Whole electrons as constraints: singlet ZnSe as its bond stretches, (8e, 8o)

The bond length is set to r = 2.17, 4.3, 5.4 and 6.9 Å. At each point H is the Coulomb Hamiltonian of 8 electrons in the 8 active orbitals of a ¹A₁ CASSCF/cc-pVDZ solution, with 28 inner orbitals (14 a₁, 2 a₂, 6 b₁, 6 b₂) kept full. This finite model is defined by its integrals in double precision, and its lower bounds say nothing about the continuum.

The active orbitals are rotated to diagonalize their Löwdin population on one side of the bond, A (Zn), assigned to A if that exceeds ½, and made natural within each side. At 6.9 Å, A has orbitals 1 and 2 of these (C2v labels), where outer means beyond the valence shells:
1 (a₁): Zn 4sσ
2 (a₁): Zn 4pσ
3 (a₁): Se 4sσ
4 (b₁): Se 4pπ
5 (b₂): Se 4pπ
6 (a₁): Se 4pσ
7 (b₁): outer Se dπ
8 (b₂): outer Se dπ

E(r) is H's lowest singlet eigenvalue, in millihartree (mEh) from −4177.705 hartree, and the stretching energy is E(6.9 Å) − E(2.17 Å). Do the density-matrix lower bounds share out fractions of an electron, and what does it buy to forbid that?

Energy bounds are rounded outwards (lower ones down, upper ones up). The gaps and percentages that follow come from the printed numbers.

⟨H⟩ is linear in the one- and two-electron density matrices (the moments), so its minimum under conditions that every state obeys is a lower bound, here certified in interval arithmetic. The minimizing moments are called the optimum. With annihilators a, occupations n = a†a and their total N, ⟨B†B⟩ ≥ 0 for any linear combination B of monomials aa (D), a†a† (Q) or a†a (G). For aaa (T1) or a†aa (T2), the three-electron terms cancel in ⟨B†B + BB†⟩ ≥ 0. The moments are spin-invariant, and obey the sum rules ⟨X(N − 8)⟩ = ⟨XS_z⟩ = 0 for X = 1 or a†a.

A count K, meaning a sum of occupations with integer coefficients, has integer eigenvalues, so ⟨(K − j)(K − j − 1)⟩ ≥ 0 for every whole j. This cut is linear in the moments. It says that if ⟨K⟩ has the fractional part f, then K's variance is at least f(1 − f), where G only asks for 0.

Full CI gives a numerically exact trial state Ψ, and a stretching energy of 61.448 mEh. Each lower bound below is followed by its gap to the trial energy, as a share of that. N_A counts the active electrons on A, and is listed by its mean and variance (rounded and uncertified). A ! marks a variance that no state could have.
r | E ≤ | N_A in Ψ | E ≥ by DQG | its N_A | E ≥ by DQG+T1+T2 | its N_A
2.17 Å | −0.153 | 1.785, 0.700 | −15.44 (25%) | 1.812, 0.658 | −0.602 (0.73%) | 1.787, 0.695
4.3 Å | 60.409 | 1.994, 0.014 | 43.73 (27%) | 1.970, 0.017 ! | 60.092 (0.52%) | 1.994, 0.014
5.4 Å | 61.154 | 2.000, 0.001 | 45.30 (26%) | 1.979, 0.002 ! | 60.878 (0.45%) | 2.000, 0.001
6.9 Å | 61.295 | 2.000, 0.000 | 45.67 (25%) | 1.981, 0.001 ! | 61.025 (0.44%) | 2.000, 0.000
So at 6.9 Å, DQG shares the charge between the sides as no state or mixture of states could. (A's number of orbitals is 2 at 6.9 Å but 3 at 2.17 Å, which shifts N_A between rows by itself.)

At 6.9 Å, Ψ has the leading weights |20222000⟩ 0.676, |20202200⟩ 0.135, |20220200⟩ 0.135, |02222000⟩ 0.020 (digits are occupations), and the mean occupations 1.94, 0.06, 1.98, 1.71, 1.71, 0.58, 0.02, 0.02. The DQG optimum has 1.91, 0.07, 1.97, 1.57, 1.57, 0.88, 0.02, 0.02. A search over coefficients 0 and ±1 now adds, at first one at a time, cuts that are violated by over 0.001 (n with no arrow counts both spins). Each line describes the optimum under the cuts above it, only the first few are shown, and a sum marked ≈ was taken before rounding. From DQG, each line's cut is the best of up to six tried, except an opening one for N_A.

From DQG, where E ≥ 45.67:
K = N_A = n₁ + n₂ has the mean 1.981 and the variance 0.001, below 0.981×0.019 = 0.019 (in Ψ, 2.000 and 0.000). Imposing ⟨(K − 1)(K − 2)⟩ ≥ 0 gives E ≥ 46.16, with 3.1% of the gap closed.
K = n₃↑ + n₄↑ + n₅↑ + n₆ + n₇↑ + n₈↑ − n₁ − n₂ has the mean 1.432 and the variance 0.220, below 0.432×0.568 = 0.245 (in Ψ, 1.290 and 0.206). Imposing ⟨(K − 1)(K − 2)⟩ ≥ 0 gives E ≥ 46.35, with 4.4% of the gap closed so far.
K = n₁↑ + n₂ + n₃ − n₄ − n₅ − n₆↓ has the mean −0.549 and the variance 0.215, below 0.451×0.549 = 0.248 (in Ψ, −0.699 and 0.265). Imposing ⟨K(K + 1)⟩ ≥ 0 gains next to nothing.
K = n₁↓ + n₂↓ + n₃↓ − n₄↑ − n₅↑ has the mean 0.425 and the variance 0.223, below 0.425×0.575 = 0.244 (in Ψ, 0.281 and 0.209). Imposing ⟨K(K − 1)⟩ ≥ 0 gives E ≥ 47.05, with 8.8% of the gap closed so far.
K = n₃ + n₆↑ + n₇↑ + n₈↑ − n₁ − n₂ has the mean 0.435 and the variance 0.225, below 0.435×0.565 = 0.246 (in Ψ, 0.281 and 0.209). Imposing ⟨K(K − 1)⟩ ≥ 0 gives E ≥ 47.26, with 10% of the gap closed so far.

At 4.3 Å, the orbitals are 1 [Zn 4sσ, a₁], 2 [Zn 4pσ, a₁], 3 [Se 4sσ, a₁], 4 [Se 4pπ, b₁], 5 [Se 4pπ, b₂], 6 [Se 4pσ, a₁], 7 [outer Se dπ, b₁] and 8 [outer Se dπ, b₂], with the first 2 on A. Ψ has the leading weights |20222000⟩ 0.684, |20202200⟩ 0.123, |20220200⟩ 0.123, |02222000⟩ 0.021, and the mean occupations 1.93, 0.06, 1.97, 1.73, 1.73, 0.55, 0.02, 0.02. The DQG optimum has 1.89, 0.08, 1.97, 1.60, 1.60, 0.82, 0.02, 0.02.

From DQG, where E ≥ 43.73:
K = N_A = n₁ + n₂ has the mean 1.970 and the variance 0.017, below 0.970×0.030 = 0.029 (in Ψ, 1.994 and 0.014). Imposing ⟨(K − 1)(K − 2)⟩ ≥ 0 gives E ≥ 43.89, with 1.0% of the gap closed.
K = n₆↑ + n₇↑ + n₈↑ − n₇↓ − n₈↓ has the mean 0.416 and the variance 0.228, below 0.416×0.584 = 0.243 (in Ψ, 0.273 and 0.206). Imposing ⟨K(K − 1)⟩ ≥ 0 gives E ≥ 45.36, with 9.8% of the gap closed so far.
K = n₁↑ + n₂↑ + n₄↑ + n₅↑ has the mean 2.570 and the variance 0.234, below 0.570×0.430 = 0.245 (in Ψ, 2.725 and 0.203). Imposing ⟨(K − 2)(K − 3)⟩ ≥ 0 gives E ≥ 46.20, with 15% of the gap closed so far.
K = n₄↑ + n₇↑ − n₈↑ has the mean 0.7984 and the variance 0.1534, below 0.7984×0.2016 = 0.1610 (in Ψ, 0.8638 and 0.1223). Imposing ⟨K(K − 1)⟩ ≥ 0 gives E ≥ 46.90, with 19% of the gap closed so far.
K = n₅↑ + n₈↑ − n₇↑ has the mean 0.8222 and the variance 0.1395, below 0.8222×0.1778 = 0.1462 (in Ψ, 0.8638 and 0.1223). Imposing ⟨K(K − 1)⟩ ≥ 0 gives E ≥ 47.64, with 23% of the gap closed so far.

The lower bounds after up to 68 such cuts each (at most 12 a round), with the share of each gap that the cut for N_A alone closes, and that all of them close (– if the search found none violated by over 0.001 at the start, or there was no gap):
r | DQG and cuts | N_A alone | all cuts | DQG+T1+T2 and cuts | N_A alone | all cuts
2.17 Å | −15.43 (25%) | – | 0.1% | −0.602 (0.73%) | – | –
4.3 Å | 49.37 (18%) | 1.0% (E ≥ 43.89) | 34% | 60.092 (0.52%) | – | –
5.4 Å | 51.99 (15%) | 3.4% (E ≥ 45.84) | 42% | 60.878 (0.45%) | – | –
6.9 Å | 52.45 (14%) | 3.1% (E ≥ 46.16) | 43% | 61.025 (0.44%) | – | –

At 6.9 Å, DQG with cuts (10 s, the whole search included) is still looser than DQG+T1+T2 without (3.3 s). In this orbital space the stretching energy is at least 45.67 − (−0.153) = 45.823 mEh by DQG, and at least 61.025 − (−0.153) = 61.178 by DQG+T1+T2.